Barta's bound for the Heisenberg model on an 8-site fragment of the square lattice

For 8 spins 1/2, H = Σ Sᵢ·Sⱼ over 9 bonds: 1–3, 2–3, 3–4, 3–5, 4–6, 5–6, 5–7, 6–8, 7–8. Bound the lowest energy E with total Sᶻ = 1, and the step from E to the lowest energy with Sᶻ = 2.

Bounds are rounded outwards (lower ones down, upper ones up) unless marked “about”. Errors and the step's range come from the printed bounds.

Rotating the sublattice {3,6,7} by π about z (Marshall) makes every exchange element −1/2, so E ≥ min Hψ/ψ for any ψ > 0 on the 56 configurations with 3 spins down. By Lieb–Mattis the ground state has spin (5 − 3)/2 = 1, so E is its energy. If a counts antiparallel bonds, ψ = 1 has Hψ/ψ = 2.25 − a. As a is at most 9 and averages 9×2×3×5/(8×7) = 135/28, −6.75 ≤ E ≤ −2.571.

Take ψ = tᵃ with t = 1.34. Exchanging an antiparallel bond's spins adds −½t^(the change in a) to the diagonal energy. The worst configuration at each a:
a | configurations | down spins of the worst | Hψ/ψ
9 | 1 | {3,6,7} | −2.25 − ½(t⁻² + 5t⁻³ + 2t⁻⁴ + t⁻⁵) ≥ −3.994
7 | 3 | {3,5,8} | −1.25 − ½(2 + 4t⁻¹ + t⁻²) ≥ −4.021
6 | 12 | {3,5,6} | −0.75 − ½(t³ + t + 3t⁻¹ + t⁻²) ≥ −4.021
5 | 17 | {3,5,7} | −0.25 − ½(t⁴ + t² + 1 + 2t⁻¹) ≥ −4.007
4 | 15 | {5,6,7} | 0.25 − ½(t⁵ + t + 1 + t⁻¹) ≥ −3.454
3 | 7 | {4,6,8} | 0.75 − ½(2t⁴ + t²) ≥ −3.372
2 | 1 | {1,2,3} | 1.25 − ½(t³ + t²) ≥ −0.851
So E ≥ −4.021. Raising t worsens the row a = 6, and lowering it a = 7. Numerically, those values of a hold 24% and 19% of the true state's weight.

For comparison, H is the sum of the stars of 2, 3 and 4 bonds around {3,6,7}, with the minima −(2 + 2)/4, −(3 + 2)/4 and −(4 + 2)/4, so E ≥ −1 − 1.25 − 1.5 = −3.75.

The eigenvector certifies −3.58892 ≤ E ≤ −3.58891. Barta's and Rayleigh's bounds, each optimized, with parameters counted after symmetry and errors relative to that upper end:
  tᵃ (1 parameter): −4.021 (12%) and −3.357 (6.5%)
  a factor per bond and site (14 parameters): −3.687 (2.7%) and −3.549 (1.1%)
  + pairs at distance 2 (21 parameters): −3.649 (1.7%) and −3.5830 (0.16%)
  + all pairs (21 parameters): −3.649 (1.7%) and −3.5830 (0.16%)
Rayleigh's best t is about 1.537, and at its unrounded value Barta's bound is about −6.0.

With 2 spins down, such functions give [−2.50909, −2.50908]. So by them alone the step lies between −2.50909 + 3.583 = 1.07391 and −2.50908 + 3.649 = 1.13992. That sector's eigenvector certifies [−2.50909, −2.50908], and the two eigenvectors narrow the difference to [1.07982, 1.07984].